Frustrating spins 2 and 5/2 on a 6-site fragment of the face-centred cubic lattice

Sites 1…5 have spin s = 5/2; site 6 has spin s = 2. H = Σ J Sᵢ·Sⱼ over 9 bonds:
J = 1 on 1–4, 2–4, 3–4, 3–6, 4–5
J = x on 1–2, 1–5, 2–5, 4–6
As x rises from 0, bound the first point x* at which the ground state's total spin changes.

Bounds are rounded outwards (lower ones down, upper ones up), and the intercepts and slopes of the states' lines are rounded up. Percentages come from the printed bounds.

Write H = A + xB. For x ≤ 0, Lieb–Mattis applies to the sublattices {1,2,3,5} and {4,6}, of spins 4×5/2 = 10 and 5/2 + 2 = 9/2, so S = 11/2. Let E be the lowest energy with S = 11/2, and F that of the other 14 sectors. Certified diagonalization (0.4 s) gives, at x = 0:
S | multiplets | energy ≥ | slope ⟨B⟩ ≤
3/2 | 360 | −23.734 | −0.460
5/2 | 475 | −26.187 | 4.017
7/2 | 530 | −28.651 | 9.499
9/2 | 525 | −31.123 | 15.984
11/2 | 470 | −33.600 | 23.471
13/2 | 385 | −31.985 | 21.661
15/2 | 290 | −29.772 | 19.711
17/2 | 200 | −26.768 | 17.639
The 7 sectors left out have energy ≥ −22.794.

Split B into solvable pieces, with S(…) summing spins:
  0.5 S(1,2,5)² ≥ 0.5×(1/2)×(3/2) = 0.375
  S₄·S₆ ≥ −2×(5/2 + 1) = −7
Subtract the squares' s(s+1) terms, 1.5×8.75 = 13.125. So B ≥ 0.375 − 7 − 13.125 = −19.75. By Weyl, F ≥ −31.985 − 19.75x while E's state at x = 0 gives E ≤ −33.599 + 23.471x, so x* ≥ 1.614/43.221 ≥ 0.0373.

E and F are concave, so they lie above their chords and below their states' lines ⟨A⟩ + x⟨B⟩. The spin holds while one of E's lines is under F's chords, and has changed once one of F's lines is under E's chords. A coarse scan first finds the spin changed at x = 0.5, so start there.
x = 0.5: E ≥ −22.715 with line −29.196 + 12.965x, and F ≥ −24.239 (S = 5/2) with line −26.092 + 3.709x.
  −33.599 + 23.471x minus F's chord is −1.614 at 0 and 2.3755 at 0.5, so x* ≥ 0.5×1.614/3.9895 ≥ 0.20.
  −26.092 + 3.709x minus E's chord is 7.508 at 0 and −1.5225 at 0.5, so x* ≤ 0.5×7.508/9.0305 ≤ 0.42.
x = 0.3: E ≥ −26.579 with line −33.574 + 23.32x, and F ≥ −26.348 (S = 9/2) with line −31.098 + 15.837x.
  [0, 0.3] is safe: at worst, at 0.3, −26.578 < −26.348.
  −33.574 + 23.32x minus F's chord is −0.23 at 0.3 and 2.325 at 0.5, so x* ≥ 0.3 + 0.2×0.23/2.555 ≥ 0.318.
  −31.098 + 15.837x minus E's chord is 0.2321 at 0.3 and −0.4645 at 0.5, so x* ≤ 0.3 + 0.2×0.2321/0.6966 ≤ 0.367.
x = 0.4: E ≥ −24.251 with line −33.546 + 23.239x, and F ≥ −24.888 (S = 7/2) with line −28.599 + 9.281x.
  −33.574 + 23.32x minus F's chord is −0.23 at 0.3 and 0.642 at 0.4, so x* ≥ 0.3 + 0.1×0.23/0.872 ≥ 0.3263.
  −31.098 + 15.837x minus E's chord is 0.2321 at 0.3 and −0.5122 at 0.4, so x* ≤ 0.3 + 0.1×0.2321/0.7443 ≤ 0.3312.
x = 0.33: E ≥ −25.8797 with line −33.5678 + 23.2975x, and F ≥ −25.8724 (S = 9/2) with line −31.0913 + 15.8151x.
  [0.3, 0.33] is safe: at worst, at 0.33, −25.879 < −25.873.
  −33.5678 + 23.2975x minus F's chord is −0.007225 at 0.33 and 0.6392 at 0.4, so x* ≥ 0.33 + 0.07×0.007225/0.646425 ≥ 0.3307.
  −31.0913 + 15.8151x minus E's chord is 0.007383 at 0.33 and −0.51426 at 0.4, so x* ≤ 0.33 + 0.07×0.007383/0.521643 ≤ 0.3310.

So 0.3307 ≤ x* ≤ 0.3310. The width is 0.091% of the lower end, and Weyl's bound reached 11% of that end. To first order in x, S = 9/2 would cross at (−31.123 + 33.6)/(23.471 − 15.984) ≈ 0.331. Classical spins start to cant near 0.333. Further diagonalization finds a ground state with S = 9/2 at x = 0.332; S = 5/2 at x = 0.5; S = 1/2, 3/2 or 5/2 (tied to rounding) at x = 1; S = 3/2 at x = 1.5 and 2; S = 5/2 at x = 3, 5 and 10.